A ring of 18 squares around 1/10 of a flux quantum

· · · A · ·
· B C D E ·
· F ○ G H ·
I J K L M N
O P Q · · ·
R · · · · ·

A flux f = 1/10 threads the hole ○, and the lettered unit squares are field-free, with Neumann walls. Bound the lowest eigenvalue λ₁ of the continuum magnetic Laplacian.

Bounds, including those on the difference between two levels, are rounded outwards (lower ones down, upper ones up). Gaps and that difference come from the printed bounds.

For an upper bound, let ψ have constant modulus, and let its phase change only across the strips from the hole to the outside: C and F of length 1; GH and KQ of length 2. They add like resistors, to Σ1/length = 3, so λ₁ ≤ (π/5)²/(18×3) ≤ 0.00732.

From below, split ψ into its means on the squares and a remainder, which costs at least π². That gives 1/λ₁ ≤ 1/a + 1/π², where a is the lowest level of the squares' graph Laplacian, with the phase π/5 on JK and PQ. Less 0.00308, that matrix has these Gaussian pivots:

square | neighbours | diagonal | pivot
A | D | 0.99692 | 0.997
B | C F | 1.99692 | 1.997
C | B D | 1.99692 | 1.496
D | A C E G | 3.99692 | 2.325
E | D H | 1.99692 | 1.567
F | B J | 1.99692 | 1.267
G | D H L | 2.99692 | 2.422
H | E G M | 2.99692 | 1.667
I | J O | 1.99692 | 1.997
J | F I K P | 3.99692 | 2.685
K | J L Q | 2.99692 | 2.624
L | G K M | 2.99692 | 2.004
M | H L N | 2.99692 | 1.507
N | M | 0.99692 | 0.333
O | I P R | 2.99692 | 2.373
P | J O Q | 2.99692 | 1.854
Q | K P | 1.99692 | 0.434
R | O | 0.99692 | 0.00011

All 18 are positive, so a > 0.00308 and λ₁ ≥ 0.00307. On Crouzeix–Raviart triangles of diameter h:

h | edges | Liu's bound | linear Ritz | gap/Ritz | time
1 | 122 | 0.00345 | 0.00466 | 26% | 20 ms
1/2 | 460 | 0.00375 | 0.00424 | 12% | 50 ms
1/4 | 1784 | 0.00388 | 0.00408 | 4.9% | 90 ms
1/8 | 7024 | 0.003940 | 0.004018 | 1.9% | 0.4 s

Given Liu's bound on a higher level, Lehmann–Goerisch with quartic elements encloses two.

f | graph bound | given | λ₁ | λ₂ | strips' bound
1/16 | 0.00119 | λ₃ ≥ 0.483 | 0.001559 to 0.001560 | 0.2104 to 0.2105 | π²/3456 ≤ 0.00286
1/10 | 0.00307 | λ₃ ≥ 0.483 | 0.003977 to 0.003979 | 0.2065 to 0.2066 | π²/1350 ≤ 0.00732
1/8 | 0.00479 | λ₃ ≥ 0.483 | 0.006193 to 0.006194 | 0.2031 to 0.2032 | π²/864 ≤ 0.0115
1/4 | 0.0185 | λ₃ ≥ 0.484 | 0.02398 to 0.02399 | 0.1769 to 0.1770 | π²/216 ≤ 0.0457
3/8 | 0.0389 | λ₃ ≥ 0.486 | 0.05017 to 0.05018 | 0.1428 to 0.1429 | π²/96 ≤ 0.103
7/16 | 0.0490 | λ₃ ≥ 0.486 | 0.06313 to 0.06314 | 0.1274 to 0.1275 | 49π²/3456 ≤ 0.140
1/2 | 0.0539 | λ₃ ≥ 0.486 | 0.06944 to 0.06946 | 0.1203 to 0.1204 | π²/54 ≤ 0.183

At f = 1/2 they avoid crossing by 0.0508 to 0.0510, and the lower quartic state has these probabilities, in percent and uncertified:

  ·   ·   · 3.4   ·   ·
  · 0.2 0.8 3.5 5.0   ·
  · 2.0   ○ 5.3 6.1   ·
6.9 5.8 6.5 6.8 7.3 8.0
8.2 7.6 7.4   ·   ·   ·
9.2   ·   ·   ·   ·   ·